Ground-state bootstrap of a soft mode with three components

On the whole of ℝ³, with ħ = 1, H = ½(p_x² + p_y² + p_z²) + V and
  V = −(x² + y² + z²) + (x² + y² + z²)² + (x²y² + x²z² + y²z²) + (x + y + z).
Bound the ground energy E₀ on both sides.

Bounds, including derived ones, are rounded outwards (lower ones down, upper ones up). Widths, growth factors and percentages come from the printed numbers, and keep two significant digits.

Expanded, V = x⁴ + 3x²y² + 3x²z² + y⁴ + 3y²z² + z⁴ − x² − y² − z² + x + y + z. The ground state is invariant under (y, z) → (z, y) and (x, y) → (y, x). The partial derivatives of V are
  V_x = 4x³ + 6xy² + 6xz² − 2x + 1
  V_y = 6x²y + 4y³ + 6yz² − 2y + 1
  V_z = 6x²z + 6y²z + 4z³ − 2z + 1
Stationarity, ⟨[H, O]⟩ = 0, gives
  O = xp_x: ⟨p_x²⟩ = 4⟨x⁴⟩ + 6⟨x²y²⟩ + 6⟨x²z²⟩ − 2⟨x²⟩ + ⟨x⟩
  O = p_x: 4⟨x³⟩ + 6⟨xy²⟩ + 6⟨xz²⟩ − 2⟨x⟩ + 1 = 0
So E₀ = ⟨ε⟩, with ε = 3x⁴ + 9x²y² + 9x²z² + 3y⁴ + 9y²z² + 3z⁴ − 2x² − 2y² − 2z² + 1.5x + 1.5y + 1.5z.

Every state has ⟨O†O⟩ ≥ 0, and the ground state also has ⟨O†[H, O]⟩ ≥ 0, as O cannot lower its energy. For O = ∂_x + W, with a polynomial W, these are ⟨P⟩ ≥ 0 and ⟨N⟩ ≥ 0, where
  P = xV_x + W² − W_x, N = ½V_xx − 2WV_x + 0.5|∇W|², and likewise in the other variables.

From below:
  O = ∂_x + 0.6 + 1.4x − 0.1y − 0.1z − 0.4x² − 0.2xy − 0.2xz − 0.4y² − 0.4z²: P₁ = 4.16x⁴ + 0.16x³y + 0.16x³z + 6.36x²y² + 0.08x²yz + 6.36x²z² + 0.16xy³ + 0.16xy²z + 0.16xyz² + 0.16xz³ + 0.16y⁴ + 0.32y²z² + 0.16z⁴ − 1.12x³ − 0.48x²y − 0.48x²z − 1.08xy² + 0.08xyz − 1.08xz² + 0.08y³ + 0.08y²z + 0.08yz² + 0.08z³ − 0.52x² − 0.52xy − 0.52xz − 0.47y² + 0.02yz − 0.47z² + 3.48x + 0.08y + 0.08z − 1.04
  O = ∂_y + 0.6 − 0.1x + 1.4y − 0.1z − 0.4x² − 0.2xy − 0.4y² − 0.2yz − 0.4z²: P₂ = 0.16x⁴ + 0.16x³y + 6.36x²y² + 0.16x²yz + 0.32x²z² + 0.16xy³ + 0.08xy²z + 0.16xyz² + 4.16y⁴ + 0.16y³z + 6.36y²z² + 0.16yz³ + 0.16z⁴ + 0.08x³ − 1.08x²y + 0.08x²z − 0.48xy² + 0.08xyz + 0.08xz² − 1.12y³ − 0.48y²z − 1.08yz² + 0.08z³ − 0.47x² − 0.52xy + 0.02xz − 0.52y² − 0.52yz − 0.47z² + 0.08x + 3.48y + 0.08z − 1.04
  O = ∂_z + 0.6 − 0.1x − 0.1y + 1.4z − 0.4x² − 0.2xz − 0.4y² − 0.2yz − 0.4z²: P₃ = 0.16x⁴ + 0.16x³z + 0.32x²y² + 0.16x²yz + 6.36x²z² + 0.16xy²z + 0.08xyz² + 0.16xz³ + 0.16y⁴ + 0.16y³z + 6.36y²z² + 0.16yz³ + 4.16z⁴ + 0.08x³ + 0.08x²y − 1.08x²z + 0.08xy² + 0.08xyz − 0.48xz² + 0.08y³ − 1.08y²z − 0.48yz² − 1.12z³ − 0.47x² + 0.02xy − 0.52xz − 0.47y² − 0.52yz − 0.52z² + 0.08x + 0.08y + 3.48z − 1.04
  ε − 0.5P₁ − 0.5P₂ − 0.5P₃ = 0.76x⁴ − 0.16x³y − 0.16x³z + 2.48x²y² − 0.2x²yz + 2.48x²z² − 0.16xy³ − 0.2xy²z − 0.2xyz² − 0.16xz³ + 0.76y⁴ − 0.16y³z + 2.48y²z² − 0.16yz³ + 0.76z⁴ + 0.48x³ + 0.74x²y + 0.74x²z + 0.74xy² − 0.12xyz + 0.74xz² + 0.48y³ + 0.74y²z + 0.74yz² + 0.48z³ − 1.27x² + 0.51xy + 0.51xz − 1.27y² + 0.51yz − 1.27z² − 0.32x − 0.32y − 0.32z + 1.56
This is 0.78 plus a sum of squares, whose exact Gram matrix has size 10.
Hence E₀ ≥ 0.78.

From above:
  O = ∂_x + 2.8x + 0.1y + 0.1z: N₄ = −22.4x⁴ − 0.8x³y − 0.8x³z − 33.6x²y² − 33.6x²z² − 1.2xy³ − 1.2xy²z − 1.2xyz² − 1.2xz³ + 17.2x² + 0.4xy + 0.4xz + 3y² + 3z² − 5.6x − 0.2y − 0.2z + 2.93
  O = ∂_y + 0.1x + 2.8y + 0.1z: N₅ = −1.2x³y − 33.6x²y² − 1.2x²yz − 0.8xy³ − 1.2xyz² − 22.4y⁴ − 0.8y³z − 33.6y²z² − 1.2yz³ + 3x² + 0.4xy + 17.2y² + 0.4yz + 3z² − 0.2x − 5.6y − 0.2z + 2.93
  O = ∂_z + 0.1x + 0.1y + 2.8z: N₆ = −1.2x³z − 1.2x²yz − 33.6x²z² − 1.2xy²z − 0.8xz³ − 1.2y³z − 33.6y²z² − 0.8yz³ − 22.4z⁴ + 3x² + 0.4xz + 3y² + 0.4yz + 17.2z² − 0.2x − 0.2y − 5.6z + 2.93
  −ε − 0.2N₄ − 0.2N₅ − 0.2N₆ + 0.2V_x + 0.2V_y + 0.2V_z = 1.48x⁴ + 0.4x³y + 0.4x³z + 4.44x²y² + 0.48x²yz + 4.44x²z² + 0.4xy³ + 0.48xy²z + 0.48xyz² + 0.4xz³ + 1.48y⁴ + 0.4y³z + 4.44y²z² + 0.4yz³ + 1.48z⁴ + 0.8x³ + 1.2x²y + 1.2x²z + 1.2xy² + 1.2xz² + 0.8y³ + 1.2y²z + 1.2yz² + 0.8z³ − 2.64x² − 0.16xy − 0.16xz − 2.64y² − 0.16yz − 2.64z² − 0.7x − 0.7y − 0.7z − 1.158
This is −2.57 plus a sum of squares, whose exact Gram matrix has size 10.
Hence E₀ ≤ 2.57.

Give weight 1 to x, y and z and weight 2 to each momentum. Both conditions, for all O up to a total weight, and stationarity, for products of two such O, form a semidefinite program in the moments. Its least and greatest ⟨H⟩ bound E₀, and its duals are checked exactly. The width between the bounds is relative to the zero-point energy, E₀ − min V ≈ 2.92.

constraints | free moments | lower | upper | width | seconds
⟨V⟩ with position moments only | 10 | −1.5001 | none | — | 0.02
weight 2, without ⟨O†[H, O]⟩ ≥ 0 | 9 | 0.87 | none | — | 0.04
weight 2 (13 operators) | 13 | 0.87 | 2.36 | 0.51 | 0.06
weight 3 (32 operators) | 34 | 1.411 | 1.496 | 0.029 | 0.2
weight 4 (71 operators) | 62 | 1.421407 | 1.4230 | 5.5×10⁻⁴ | 2
weight 5 (140 operators) | 118 | 1.42148296 | 1.4214854 | 8.4×10⁻⁷ | 19

Trial states give E₀ ≤ 1.479 (Hartree product) and E₀ ≤ 1.42148316 (24 oscillator states a variable). The bootstrap's upper bound passes the first at weight 4.

With constraints left out at weight 4, each bound's distance from the opposite end of the best interval, [1.42148296, 1.42148316], grows by the factor in brackets:

restriction | lower | upper
no product of two momenta | 1.42106 (×5.6) | 1.4241 (×1.7)
no O above weight 2 mixes three variables | 1.421390 (×1.2) | 1.4248 (×2.2)
⟨O†O⟩ only without momenta | 1.03 (×5100) | 1.57 (×98)
⟨O†[H, O]⟩ ≥ 0 only to weight 3, stationarity kept | 1.4133 (×110) | 1.494 (×48)
⟨O†O⟩ only to weight 3 | 1.4169 (×60) | 1.447 (×17)

The same constraints bound other means. The further columns are uncertified.

mean of | certified at weight 4 | a loose optimum at weight 2, without ⟨O†[H, O]⟩ ≥ 0 | Hartree product state
x | [−0.24844, −0.24770] | −0.18 | −0.23
x² | [0.30256, 0.30293] | 0.35 | 0.29
xy | [0.05113, 0.05150] | 0.013 | 0.055
x⁴ | [0.24626, 0.24711] | 0.36 | 0.22
p_x² | [1.0813, 1.0826] | 0.80 | 1.08

The covariance of x and y is in [−0.01060, −0.00985], so they are anticorrelated. O = y − z + 0.07xy − 0.07xz + 0.05y² − 0.05z² − 0.08x²y + 0.08x²z + 0.02xy² − 0.02xz² has zero mean, ⟨O[H, O]⟩ ≤ 0.8842 and ⟨O²⟩ ≥ 0.4469, so E₁ − E₀ ≤ 1.979 (diagonalization gives 1.962). A Gaussian with variances 0.23, 0.23 and 0.23, centred at (−0.23, −0.23, −0.23), gives E₀ ≤ 1.5156, above the best upper bound by 3.2% of the zero-point energy.